The hyperfine ground state of a quantum dot with 148 nuclei

A spin 1/2, S₁, has H = Σ A S₁·I (model values, MHz) with 12 × ¹¹⁵In (I = 9/2, A = 15), 12 × ¹¹⁵In (I = 9/2, A = 12), 24 × ²⁷Al (I = 5/2, A = 5) and 100 × ⁷¹Ga (I = 3/2, A = 2). Bound the lowest energy E₀.

Bounds are rounded outwards (lower ones down, upper ones up), term by term in the sums for δ and for the coupled state. Errors come from the printed bounds.

E₀ is at least the sum of the minima of H's parts, and for spins a ≤ b a dot product lies between −a(b+1) and ab. Nucleus by nucleus, E₀ ≥ −12×15×(1/2)×(9/2 + 1) − 12×12×(1/2)×(9/2 + 1) − 24×5×(1/2)×(5/2 + 1) − 100×2×(1/2)×(3/2 + 1) = −1351.

Call the groups' total spins S₂ to S₅. A star of bonds has no sign problem, so by Perron–Frobenius the ground state has each at its largest size, K = 12×9/2 = 54 for S₂, 12×9/2 = 54 for S₃, 24×5/2 = 60 for S₄ and 100×3/2 = 150 for S₅. Lieb–Mattis gives its total spin, S = |54 + 54 + 60 + 150 − 1/2| = 635/2. The collinear state gives E₀ ≤ −(1/2)×(15×54 + 12×54 + 5×60 + 2×150) = −1029, and group by group E₀ ≥ −15×(1/2)×(54 + 1) − 12×(1/2)×(54 + 1) − 5×(1/2)×(60 + 1) − 2×(1/2)×(150 + 1) = −1046.

Slice the couplings into nested layers, each with one coupling to a sum of spins S(…):
  3 S₁·S₂ ≥ −3×(1/2)×(54 + 1) = −82.5
  7 S₁·S(2,3) ≥ −7×(1/2)×(108 + 1) = −381.5
  3 S₁·S(2,3,4) ≥ −3×(1/2)×(168 + 1) = −253.5
  2 S₁·S(2,3,4,5) ≥ −2×(1/2)×(318 + 1) = −319
So E₀ ≥ −1036.5.

For spin 1/2 and A > 0 the ground state has every group up and the central spin down, mixed with single flip-flops. Its energy is −ΣAK/2 − δ, where the secular equation reads δ = Σ A²K/(2ΣAK + 2δ − A). Here 2ΣAK = 4116 and A²K = 15²×54 = 12150, 12²×54 = 7776, 5²×60 = 1500, 2²×150 = 600. The right side falls with δ, so upper and lower bounds alternate, starting from half the largest A:
  δ ≤ 7.5 gives δ ≥ 12150/4116 + 7776/4119 + 1500/4126 + 600/4129 ≥ 2.951 + 1.887 + 0.363 + 0.145 = 5.346
  δ ≥ 5.346 gives δ ≤ 12150/4111.692 + 7776/4114.692 + 1500/4121.692 + 600/4124.692 ≤ 2.955 + 1.89 + 0.364 + 0.146 = 5.355
So E₀ ≥ −(4116/4 + 5.355) = −1034.355, and E₀ ≤ −1034.346.

From above, couple spins of sizes a and b to c (a ⊗ b → c), step by step. In a coupled state Sᵢ acts as gᵢS(X) (projection theorem), with g = 1 at first. Joining X to Y adds the energy G times the product S(X)·S(Y), where G = Σ A gᵢgⱼ over the bonds between them:
  Align S(2,3,4) to 168: g = 9/28 for spin 54 and 5/14 for spin 60.
  S₁ with S(2,3,4), 1/2 ⊗ 168 → 335/2: product (28223.75 − 0.75 − 28392)/2 = −84.5, G = 15×(9/28) + 12×(9/28) + 5×(5/14) = 293/28, energy −49517/56; g scales by (0.75 − 84.5)/28223.75 = −1/337 and 338/337.
  S(1,2,3,4) with S₅, 335/2 ⊗ 150 → 635/2: product (101123.75 − 28223.75 − 22650)/2 = 25125, G = 2×(−1/337) = −2/337, energy < −149.1.
So E₀ ≤ −49517/56 − 149.1 < −1033.3, with S = 635/2.

Diagonalizing 5 states certifies −1034.3542 ≤ E₀ ≤ −1034.3541 MHz. Measured from the upper end, and relative to the 5.3541 that it gains below the collinear state, the errors are 5914% for nuclei, 218% for groups, 40% for layers, 0.017% for δ's lower bound on E₀ and 20% for the coupled state. At total Sᶻ = 635/2, ⟨Sᶻ⟩ ≈ −0.497 for S₁, 53.999 for S₂, 53.999 for S₃, 60.000 for S₄ and 150.000 for S₅, which add up to it apart from rounding.